Bazley's projection for a perturbed oscillator on the line

(a) A particle on the line has H = −d²/dx² + V with V = V₀ + P, V₀ = 4x² and P = 1/(x⁴ + x² + 1) (ħ²/2m = 1). E₀ is its lowest energy. Bound E₀ from below using only matrix elements of 1/P.
(b) As in (a), with P = 2/(x⁴ + x² + 1).
(c) As in (a), with P = 4/(x⁴ + x² + 1).

Bounds are rounded outwards (lower ones down, upper ones up). Gaps and percentages come from the rounded numbers as printed.

(a) The ground state has no node, so work among even states. By symmetry all formulas are written for x > 0.

With V₀ alone the levels are eₙ = 2(4n + 1), so E₀ ≥ 2. As P > 0, Cauchy–Schwarz gives P ≥ Σ|φᵢ⟩(M⁻¹)ᵢⱼ⟨φⱼ| over the first few eigenfunctions, with Mᵢⱼ = (φᵢ, φⱼ/P). This leaves all other levels unmoved. Here 1/P = x⁴ + x² + 1. In units of ‖φ₀‖², integrals are averages over e^(−2x²), with ⟨xⁿ⁺²⟩/⟨xⁿ⟩ = (n + 1)/4.

Start with φ₀ = e^(−x²):
  M₀₀ = ⟨1 + x² + x⁴⟩ = 1 + 1/4 + 3/16 = 23/16
The lowest level moves to 2 + 16/23 = 62/23, which is under e₁ = 10 and so bounds E₀.

Add φ₁ = (1 − 4x²)e^(−x²), of energy 10 and squared norm 2:
  M₀₁ = ⟨1 − 3x² − 3x⁴ − 4x⁶⟩ = 1 − 3/4 − 9/16 − 15/16 = −5/4
  M₁₁ = ⟨1 − 7x² + 9x⁴ + 8x⁶ + 16x⁸⟩ = 1 − 7/4 + 27/16 + 15/8 + 105/16 = 75/8
On this span the operator is diag(e) + M⁻¹diag(‖φ‖²) = [[170/61, 64/305], [32/305, 15618/1525]]. Its characteristic equation 1525E² − 19868E + 43492 = 0 has no root below 2.783, which is under e₂ = 18 and so bounds E₀.

Upper bound. Take ψ = (1 + x² + x⁴)φ with φ = e^(−2x²), where the prefactor cancels the denominator of P. Averaging over the normalized φ², ⟨xⁿ⁺²⟩/⟨xⁿ⟩ = (n + 1)/8, so ⟨x²⟩ = 1/8, ⟨x⁴⟩ = 3/64, ⟨x⁶⟩ = 15/512, ⟨x⁸⟩ = 105/4096 and ⟨x¹⁰⟩ = 945/32768. Then
  norm = ⟨x⁸ + 2x⁶ + 3x⁴ + 2x² + 1⟩ = 105/4096 + 15/256 + 9/64 + 1/4 + 1 = 6041/4096
  kinetic = ⟨16x¹⁰ + 16x⁶ + 4x²⟩ = 945/2048 + 15/32 + 1/2 = 2929/2048
  potential = ⟨4x¹⁰ + 8x⁸ + 12x⁶ + 9x⁴ + 5x² + 1⟩ = 945/8192 + 105/512 + 45/128 + 27/64 + 5/8 + 1 = 22273/8192
and E₀ ≤ (2929/2048 + 22273/8192)/(6041/4096) = 33989/12082 < 2.814.

So 2.783 ≤ E₀ ≤ 2.814, a gap of 3.9% of the shift that P causes (0.800). Numerically (uncertified) E₀ ≈ 2.7995. On the same scale the lower bounds 2.000, 2.695 and 2.783 miss it by 100%, 13% and 2.1%, and the upper by 1.8%.

(b) With V₀ alone the levels are eₙ = 2(4n + 1), so E₀ ≥ 2. Here 1/P = x⁴/2 + x²/2 + 1/2.

Start with φ₀ = e^(−x²):
  M₀₀ = ⟨1/2 + x²/2 + x⁴/2⟩ = 1/2 + 1/8 + 3/32 = 23/32
The lowest level moves to 2 + 32/23 = 78/23, which is under e₁ = 10 and so bounds E₀.

Add φ₁ = (1 − 4x²)e^(−x²), of energy 10 and squared norm 2:
  M₀₁ = ⟨1/2 − 3x²/2 − 3x⁴/2 − 2x⁶⟩ = 1/2 − 3/8 − 9/32 − 15/32 = −5/8
  M₁₁ = ⟨1/2 − 7x²/2 + 9x⁴/2 + 4x⁶ + 8x⁸⟩ = 1/2 − 7/8 + 27/32 + 15/16 + 105/32 = 75/16
On this span the operator is diag(e) + M⁻¹diag(‖φ‖²) = [[218/61, 128/305], [64/305, 15986/1525]]. Its characteristic equation 1525E² − 21436E + 56996 = 0 has no root below 3.561, which is under e₂ = 18 and so bounds E₀.

Upper bound. Take ψ = (1 + x² + x⁴)φ with φ = e^(−15x²/8), where the prefactor cancels the denominator of P. Averaging over the normalized φ², ⟨xⁿ⁺²⟩/⟨xⁿ⟩ = 2(n + 1)/15, so ⟨x²⟩ = 2/15, ⟨x⁴⟩ = 4/75, ⟨x⁶⟩ = 8/225, ⟨x⁸⟩ = 112/3375 and ⟨x¹⁰⟩ = 224/5625. Then
  norm = ⟨x⁸ + 2x⁶ + 3x⁴ + 2x² + 1⟩ = 112/3375 + 16/225 + 4/25 + 4/15 + 1 = 5167/3375
  kinetic = ⟨225x¹⁰/16 − 15x⁸/8 + 211x⁶/16 − 7x⁴/8 + 49x²/16⟩ = 14/25 − 14/225 + 211/450 − 7/150 + 49/120 = 797/600
  potential = ⟨4x¹⁰ + 8x⁸ + 12x⁶ + 10x⁴ + 6x² + 2⟩ = 896/5625 + 896/3375 + 32/75 + 8/15 + 4/5 + 2 = 70618/16875
and E₀ ≤ (797/600 + 70618/16875)/(5167/3375) < 3.602.

So 3.561 ≤ E₀ ≤ 3.602, a gap of 2.6% of the shift that P causes (1.59). Numerically (uncertified) E₀ ≈ 3.5869. On the same scale the lower bounds 2.000, 3.391 and 3.561 miss it by 100%, 12% and 1.6%, and the upper by 0.95%.

(c) With V₀ alone the levels are eₙ = 2(4n + 1), so E₀ ≥ 2. Here 1/P = x⁴/4 + x²/4 + 1/4.

Start with φ₀ = e^(−x²):
  M₀₀ = ⟨1/4 + x²/4 + x⁴/4⟩ = 1/4 + 1/16 + 3/64 = 23/64
The lowest level moves to 2 + 64/23 = 110/23, which is under e₁ = 10 and so bounds E₀.

Add φ₁ = (1 − 4x²)e^(−x²), of energy 10 and squared norm 2:
  M₀₁ = ⟨1/4 − 3x²/4 − 3x⁴/4 − x⁶⟩ = 1/4 − 3/16 − 9/64 − 15/64 = −5/16
  M₁₁ = ⟨1/4 − 7x²/4 + 9x⁴/4 + 2x⁶ + 4x⁸⟩ = 1/4 − 7/16 + 27/64 + 15/32 + 105/64 = 75/32
On this span the operator is diag(e) + M⁻¹diag(‖φ‖²) = [[314/61, 256/305], [128/305, 16722/1525]]. Its characteristic equation 1525E² − 24572E + 85540 = 0 has no root below 5.087, which is under e₂ = 18 and so bounds E₀.

Upper bound. Take ψ = (1 + x² + x⁴)φ with φ = e^(−7x²/4), where the prefactor cancels the denominator of P. Averaging over the normalized φ², ⟨xⁿ⁺²⟩/⟨xⁿ⟩ = (n + 1)/7, so ⟨x²⟩ = 1/7, ⟨x⁴⟩ = 3/49, ⟨x⁶⟩ = 15/343, ⟨x⁸⟩ = 15/343 and ⟨x¹⁰⟩ = 135/2401. Then
  norm = ⟨x⁸ + 2x⁶ + 3x⁴ + 2x² + 1⟩ = 15/343 + 30/343 + 9/49 + 2/7 + 1 = 549/343
  kinetic = ⟨49x¹⁰/4 − 7x⁸/2 + 43x⁶/4 − 3x⁴/2 + 9x²/4⟩ = 135/196 − 15/98 + 645/1372 − 9/98 + 9/28 = 1695/1372
  potential = ⟨4x¹⁰ + 8x⁸ + 12x⁶ + 12x⁴ + 8x² + 4⟩ = 540/2401 + 120/343 + 180/343 + 36/49 + 8/7 + 4 = 16752/2401
and E₀ ≤ (1695/1372 + 16752/2401)/(549/343) = 431/84 < 5.131.

So 5.087 ≤ E₀ ≤ 5.131, a gap of 1.4% of the shift that P causes (3.12). Numerically (uncertified) E₀ ≈ 5.1189. On the same scale the lower bounds 2.000, 4.782 and 5.087 miss it by 100%, 11% and 1.0%, and the upper by 0.39%.